Local energies for a lattice exciton on an open ladder of three rungs

The bonds ⟨ij⟩ are 1–2, 1–3, 2–4, 3–4, 3–5, 4–6, 5–6. An electron hops with amplitude −t and a hole with −t′. They have energy U on the same site and V on bonded sites. Enclose the lowest eigenvalue E₀ for
  (a) t = 3; t′ = 3 on 1–2, 5–6 and 1 elsewhere; U = −6; V = −1
  (b) t = 1; t′ = 2; U = −2; V = −2

Bounds are rounded outwards (lower ones down, upper ones up). Percentages come from the rounded numbers as printed.

(a) Let ψ depend on the particles' sites, in the order named. No off-diagonal element is positive, so by Perron–Frobenius some ground state is nonnegative and has every symmetry. Up to the site permutations (1 5)(2 6) and (1 2)(3 4)(5 6), the amplitudes (with their weights) are ψ₁ on [1,1] (4), ψ₂ on [1,2] (4), ψ₃ on [1,3] (4), ψ₄ on [1,4] (4), ψ₅ on [1,5] (4), ψ₆ on [1,6] (4), ψ₇ on [3,1] (4), ψ₈ on [3,2] (4), ψ₉ on [3,3] (2), ψ₁₀ on [3,4] (2). The weight w counts the configurations that share an amplitude. H is symmetric for the squared norm Σ wψ², and ⟨H⟩ = Σ wψ(Hψ)/Σ wψ². On the amplitudes, H acts as
  (Hψ)₁ = −6ψ₁ − 6ψ₂ − ψ₃ − 3ψ₇
  (Hψ)₂ = −6ψ₁ − ψ₂ − ψ₄ − 3ψ₈
  (Hψ)₃ = −ψ₁ − ψ₃ − 4ψ₄ − ψ₅ − 3ψ₉
  (Hψ)₄ = −ψ₂ − 4ψ₃ − ψ₆ − 3ψ₁₀
  (Hψ)₅ = −ψ₃ − 6ψ₆ − 3ψ₇
  (Hψ)₆ = −ψ₄ − 6ψ₅ − 3ψ₈
  (Hψ)₇ = −3ψ₁ − 3ψ₅ − ψ₇ − 6ψ₈ − ψ₉
  (Hψ)₈ = −3ψ₂ − 3ψ₆ − 6ψ₇ − ψ₁₀
  (Hψ)₉ = −6ψ₃ − 2ψ₇ − 6ψ₉ − 4ψ₁₀
  (Hψ)₁₀ = −6ψ₄ − 2ψ₈ − 4ψ₉ − ψ₁₀
The row sums are −16, −11, −10, −9, −10, −10, −14, −13, −18, −13, so E₀ ≥ −18 (Gershgorin).

For any positive ψ, the lowest level is a weighted average of the entry-by-entry ratios Hψ/ψ, as the overlap of ψ with that nonnegative ground state shows. So the least ratio is a lower bound (Barta), while ⟨H⟩ is an upper bound. ψ = (5, 4, 3, 3, 2, 2, 4, 4, 6, 4) gives Hψ = (−69, −49, −40, −30, −27, −27, −55, −46, −78, −54), with ratios of about −13.8, −12.25, −13.33, −10, −13.5, −13.5, −13.75, −11.5, −13, −13.5. The least gives E₀ ≥ −69/5 = −13.8, and ⟨H⟩ = (−1380 − 784 − 480 − 360 − 216 − 216 − 880 − 736 − 936 − 432)/(100 + 64 + 36 + 36 + 16 + 16 + 64 + 64 + 72 + 32) = −12.84.

ψ = (20, 14, 10, 8, 8, 8, 15, 13, 20, 13) gives Hψ = (−259, −181, −130, −101, −103, −95, −197, −169, −262, −167), with ratios of about −12.95, −12.93, −13, −12.625, −12.875, −11.875, −13.13, −13, −13.1, −12.85. The least gives E₀ ≥ −197/15 ≥ −13.1334, and ⟨H⟩ = (−20720 − 10136 − 5200 − 3232 − 3296 − 3040 − 11820 − 8788 − 10480 − 4342)/(1600 + 784 + 400 + 256 + 256 + 256 + 900 + 676 + 800 + 338) ≤ −12.9355.

Hence −13.1334 ≤ E₀ ≤ −12.9355, a gap of 2.9% of the trial energy's depth below the best unsymmetrized configuration (at −6). Numerically (uncertified) E₀ ≈ −12.9418, so the lower bound has 97% of the slack.

(b) Now
  (Hψ)₁ = −2ψ₁ − 3ψ₂ − 2ψ₃ − ψ₇
  (Hψ)₂ = −3ψ₁ − 2ψ₂ − 2ψ₄ − ψ₈
  (Hψ)₃ = −2ψ₁ − 2ψ₃ − 3ψ₄ − 2ψ₅ − ψ₉
  (Hψ)₄ = −2ψ₂ − 3ψ₃ − 2ψ₆ − ψ₁₀
  (Hψ)₅ = −2ψ₃ − 3ψ₆ − ψ₇
  (Hψ)₆ = −2ψ₄ − 3ψ₅ − ψ₈
  (Hψ)₇ = −ψ₁ − ψ₅ − 2ψ₇ − 3ψ₈ − 2ψ₉
  (Hψ)₈ = −ψ₂ − ψ₆ − 3ψ₇ − 2ψ₁₀
  (Hψ)₉ = −2ψ₃ − 4ψ₇ − 2ψ₉ − 3ψ₁₀
  (Hψ)₁₀ = −2ψ₄ − 4ψ₈ − 3ψ₉ − 2ψ₁₀
The row sums are −8, −8, −10, −8, −6, −6, −9, −7, −11, −11, so E₀ ≥ −11.

ψ = (3, 3, 4, 3, 2, 2, 4, 3, 6, 5) gives Hψ = (−27, −24, −33, −27, −18, −15, −34, −27, −51, −46), with ratios −9, −8, −8.25, −9, −9, −7.5, −8.5, −9, −8.5, −9.2. The least gives E₀ ≥ −46/5 = −9.2, and ⟨H⟩ = (−324 − 288 − 528 − 324 − 144 − 120 − 544 − 324 − 612 − 460)/(36 + 36 + 64 + 36 + 16 + 16 + 64 + 36 + 72 + 50) = −1834/213 ≤ −8.6103.

ψ = (8, 7, 10, 8, 6, 5, 10, 8, 15, 14) gives Hψ = (−67, −62, −87, −68, −45, −42, −88, −70, −132, −121), with ratios of about −8.375, −8.86, −8.7, −8.5, −7.5, −8.4, −8.8, −8.75, −8.8, −8.64. The least gives E₀ ≥ −62/7 ≥ −8.8572, and ⟨H⟩ = (−2144 − 1736 − 3480 − 2176 − 1080 − 840 − 3520 − 2240 − 3960 − 3388)/(256 + 196 + 400 + 256 + 144 + 100 + 400 + 256 + 450 + 392) = −4094/475 ≤ −8.6189.

Hence −8.8572 ≤ E₀ ≤ −8.6189, a gap of 3.6% of the trial energy's depth below the best unsymmetrized configuration (at −2). Numerically E₀ ≈ −8.6331, so the lower bound has 94% of the slack.